Is there a complete gap above band 4 of an orthorhombic lattice with space group Pnma?

An atom in the infinite continuum has H = −∇² + V with

V = 3 cos x cos z + 4 sin y sin z − 4 sin x sin y cos z.

The coordinates are the phases bᵢ·r of the cell's reciprocal basis, so ∇² = ∂x² + 1.5∂y² + 2∂z², with energies in units of ħ²b₁²/2m. Reciprocal vectors G = (h, j, l) have integer entries, and |G|² = h² + 1.5j² + 2l². Bound Δ = min E₅(k) − max E₄(k), over the whole Brillouin zone of the primitive cell.

Bounds are rounded outwards (lower ones down, upper ones up), and squared distances are rounded up. Percentages and bounds on Δ come from the printed numbers, unless marked “before rounding” or “by slope”.

Term by term V ≥ −(3×1 + 4×1 + 4×1) = −11, and subdividing the cell proves V ≥ v = −6.41. Treated as separate oscillators (uncertified), the wells give Δ ≈ 2.8.

well at (in units of π) | per primitive cell | V | curvatures κ | quanta √(2κ) | lowest level
(0.30, 3/2, 0.79) | 4 | −6.40 | 3.90, 7.50, 12.8 | 2.79, 3.87, 5.06 | −0.54

Symmetry and time reversal leave 1/8 of the zone, a polyhedron with corners Γ = (0, 0, 0), X = (1/2, 0, 0), Y = (0, 1/2, 0), Z = (0, 0, 1/2), S = (1/2, 1/2, 0), U = (1/2, 0, 1/2), T = (0, 1/2, 1/2) and R = (1/2, 1/2, 1/2), where |k|² ≤ 9/8. Plane waves up to a cutoff give upper bounds. On the rest H(k) ≥ d(G) = (|G| − |k|max)² − 6.41. If every d exceeds 0.6, subtracting Σ V|G⟩⟨G|V/(d − 0.6) over them (Schur) gives a lower matrix, whose levels below 0.6 are lower bounds at every k. Where a coarse search puts the edges, the two matrices give:

G² up to | waves | least d | E₄ at (0, 0, 1/4) | E₅ at Y
4.5 | 29 | (√5.5 − 1.06)² − 6.41 ≈ −4.8 | ≤ −0.454, no lower bound | ≤ 0.366, no lower bound
9 | 71 | (√9.5 − 1.06)² − 6.41 ≈ −2.3 | ≤ −0.954, no lower bound | ≤ −0.043, no lower bound
15.5 | 149 | (√16 − 1.06)² − 6.41 ≈ 2.2 | [−1.155, −1.054] | [−0.256, −0.139]
23.5 | 273 | (√24 − 1.06)² − 6.41 ≈ 8.3 | [−1.0736, −1.0702] | [−0.1520, −0.1478]
32.5 | 439 | (√33 − 1.06)² − 6.41 ≈ 15.5 | [−1.07180, −1.07137] | [−0.14915, −0.14891]

With 439 waves, the symmetry points and corners (not all listed) show that Δ ≤ −0.148 + 1.079 = 0.931:

k | levels for V = 0 | lower bands, roughly | E₄ | E₅
Γ | 0, 1 (×2), 3/2 (×2) | −1.85, −1.33, −1.31 | [−1.079, −1.078] | [−0.050, −0.049]
X | 1/4 (×2), 7/4 (×4) | −1.66, −1.66, −1.18 | [−1.182, −1.181] | [0.342, 0.344]
Y | 3/8 (×2), 11/8 (×4) | −1.63, −1.63, −1.17 | [−1.174, −1.173] | [−0.150, −0.148]
Z | 1/2 (×2), 3/2 (×4) | −1.67, −1.67, −1.09 | [−1.087, −1.085] | [−0.063, −0.061]
S | 5/8 (×4), 21/8 (×12) | −1.46, −1.46, −1.46 | [−1.459, −1.457] | [0.473, 0.474]

In between, use that H(k) − |k|² is affine in k. Cut the domain into six cells and freeze the four lowest states of each centre. Their top Ritz value is at least E₄ and convex in k, so the corners prove E₄ ≤ −0.513:

corners | top Ritz value there
Γ, Z, T, R | −0.542, −0.878, −0.980, −1.032
Γ, Z, U, R | −0.513, −0.874, −1.085, −1.029
Γ, Y, T, R | −0.569, −0.964, −0.946, −1.006
Γ, Y, S, R | −0.535, −0.963, −1.267, −0.981
Γ, X, U, R | −0.574, −0.949, −1.021, −0.973
Γ, X, S, R | −0.567, −0.969, −1.244, −0.959

For E₅, cut the domain afresh, and in each cell add to the lower matrix a large multiple of the projector on the centre's four lowest states. That has rank four, so the least eigenvalue μ is still at most E₅. For any point c, μ − |k − c|² is concave in k, so its least value at the corners bounds the whole cell. With rounded entries this gives E₅ ≥ −0.482:

corners | μ there | c | squared distance to c | least difference
Γ, Z, T, R | −0.161, −0.133, −0.186, 0.125 | (0, 0.26, 0.26) | 0.237, 0.217, 0.202, 0.452 | −0.398
Γ, Z, U, R | −0.300, −0.221, 0.410, 0.159 | (0.1, 0.1, 0.21) | 0.114, 0.194, 0.344, 0.569 | −0.415
Γ, Y, T, R | −0.167, −0.223, −0.175, 0.126 | (0, 0.29, 0.23) | 0.232, 0.172, 0.212, 0.462 | −0.399
Γ, Y, S, R | −0.319, −0.317, 0.329, 0.165 | (0.09, 0.25, 0.09) | 0.119, 0.119, 0.279, 0.599 | −0.438
Γ, X, U, R | −0.404, 0.240, 0.431, 0.168 | (0.12, 0.12, 0.12) | 0.065, 0.195, 0.455, 0.650 | −0.482
Γ, X, S, R | −0.415, 0.281, 0.373, 0.176 | (0.12, 0.12, 0.12) | 0.065, 0.195, 0.390, 0.650 | −0.480

Conversely, E₄ ≥ −1.0678 at (3/16, 0, 0), found by the bisection below, and E₅ ≤ −0.14891 at Y, so Δ ≤ 0.91889. The slack is the distance to that, as a share of its size. Now bisect the worst cell repeatedly, each half keeping its parent's bound if that is better. Here the corner values and distances aren't rounded. For comparison, the last column uses only that √(E + 6.41) has slope at most 1 in k, with at least as many cells.

cells | max E₄ ≤ | min E₅ ≥ | Δ ≥ | slack | time | Δ ≥, by slope
6 + 6 | −0.513 | −0.478 | 0.035 | 96% | 0.9 s | −4.957
8 + 8 | −0.542 | −0.436 | 0.106 | 88% | 1.3 s | −4.708
40 + 40 | −0.951 | −0.226 | 0.725 | 21% | 9.1 s | −2.013
200 + 200 | −1.044 | −0.153 | 0.891 | 3.0% | 46 s | −0.765
800 + 800 | −1.0631 | −0.1492 | 0.9139 | 0.54% | 170 s | −0.141

So 0.9139 ≤ Δ ≤ 0.91889, and the gap is complete. Before rounding, the cutoff's uncertainty in the two levels behind the upper bound makes up 10% of this interval. Discarding the cells whose bounds rule them out puts the minimum within 0.36 of Y, up to symmetry. The symmetry points and corners alone overestimate Δ by at least −0.15 + 1.078 − 0.9189 = 0.0091. The oscillator estimate is about 3.0 to 3.1 times the gap.

The same proof at other depths gives:

V scaled by | max E₄ | min E₅ | Δ
0.25 | [1.405, 1.408] | [1.234, 1.256] | [−0.174, −0.149]
0.5 | [0.661, 0.685] | [0.918, 0.922] | [0.233, 0.261]
0.75 | [−0.164, −0.141] | [0.437, 0.440] | [0.578, 0.604]
1 | [−1.0678, −1.0631] | [−0.1492, −0.14891] | [0.9139, 0.91889]

The gap opens between 0.25 and 0.5 times this depth.